Two bosons and an impurity in a one-dimensional trap

Two identical bosons A of mass 3 and an atom B of mass 1 move on a continuous line, each in a harmonic trap with ħ = ω = 1. Pairs repel by gδ(x − x′), with g(AA) = 10 and g(AB) = 1. E is the second level of odd parity of the internal motion, without the centre of mass's ½.

Bounds are rounded outwards (lower ones down, upper ones up). Gaps come from the printed numbers.

In mass-scaled coordinates this is a plane oscillator, where a pair of reduced mass μ makes a δ line of strength γ = g√μ: 10√(3/2) = 12.247 for AA and 1√(3/4) = 0.86603 for AB. Each ordering fills a wedge of angle φ, with cos²φ = (3/2) × (3/4)/3² = 1/8 (69.295°) for AAB and cos²φ = (3/4) × (3/4)/1² = 9/16 (41.410°) for ABA. Free levels are 2, 4, 4, 6, 6, 6, 8, 8, …, and hard cores on all three pairs give 3 + 180°/69.295° in AAB, so 4 ≤ E ≤ 5.598.

In the free states with (3, 0) and (1, 2) quanta along and across AA, √π V = 12.247 × [[1, 0], [0, 1/2]] + 2 × 0.86603 × [[0.1455, −0.1302], [−0.1302, 0.4521]] ≈ [[12.499, −0.226], [−0.226, 6.907]], with eigenvalues 6.898 and 12.508, so first order estimates 4 + 6.898/√π = 7.892, beyond even the hard-core value.

Weinstein weakens each line by letting it act on only n Hermite modes. With G their free resolvent, each negative eigenvalue of 1/γ + G(ε) is a level lifted above ε. Take ε = 4.11 and the mode x exp(−x²/2), which leaves 2.61 for the motion across. On one line G = Γ(−1.055)/2Γ(−0.555) = −2.4866. Between lines whose directions differ by θ, √π G = Σⱼ C(2j, j) 4⁻ʲ cos²ʲ⁻¹θ (cos²θ − 2j sin²θ)/(2j + 2 − ε):
AA and AB, θ = 69.295°: √(1/8) × [−1/2.11 + (13/16)/0.11 − (81/512)/1.89 − (205/8192)/3.89 − 0.00367/5.89 + …], so the whole series gives G = 1.3607
AB and the other AB, θ = 180° − 41.410°: −√(9/16) × [−1/2.11 + (5/32)/0.11 − (513/2048)/1.89 − 0.204/3.89 − 0.143/5.89 + …], so G = −0.3016.
On AA and the normalized sum of the AB modes (whose coupling to AA gains √2), 1/γ + G = [[0.0816 − 2.4866, 1.9243], [1.9243, 1.1547 − 2.4866 − 0.3016]], with eigenvalues −3.98 and −0.057. Of three free levels under 4.11, one can stay, so E ≥ 4.11. At 4.16, [[−1.593, 1.276], [1.276, −0.637]] lifts one of three, too few.

Rayleigh–Ritz with polynomials in each wedge's polar coordinates gives upper bounds. Gaps are relative to the shift from 4, about 1.07.
n | trial functions | lower | upper | gap | time
1 | hard cores | 4.11 | 5.60 | 139% | 60 ms
2 | hard cores | 5.04 | 5.60 | 52% | 70 ms
4 | 40 | 5.0682 | 5.0695 | 0.12% | 90 ms
8 | 84 | 5.06928 | 5.06942 | 0.013% | 0.12 s
16 | 180 | 5.069396 | 5.069416 | 0.0019% | 0.19 s
32 | 288 | 5.0694124 | 5.0694156 | 0.00030% | 0.39 s
So 5.0694124 ≤ E ≤ 5.0694156. Eight modes give 4.071 without AA (whose trial ⟨V⟩ is 0.116) and 4.866 without AB (whose trial ⟨V⟩ is 0.122).

The same methods enclose the other low levels of this symmetry.
level | free | bounds (lower at n = 8) | all cores hard
lowest | 2 | [3.112769, 3.112806] | 1 + 180°/69.295° ≈ 3.598 in AAB
third | 4 | [5.306107, 5.306112] | 1 + 360°/69.295° ≈ 6.195 in AAB
fourth | 6 | [7.03565, 7.03599] | 5 + 180°/69.295° ≈ 7.598 in AAB
fifth | 6 | [7.188622, 7.188625] | 3 + 360°/69.295° ≈ 8.195 in AAB
sixth | 6 | [7.292107, 7.292126] | 1 + 540°/69.295° ≈ 8.793 in AAB

Scaling all couplings:
g(AA), g(AB) | lower at n = 16 | upper
1, 0.1 | 4.3435733 | 4.3435737
5, 0.5 | 4.8909329 | 4.8909425
20, 2 | 5.227209 | 5.227243
100, 10 | 5.486639 | 5.486699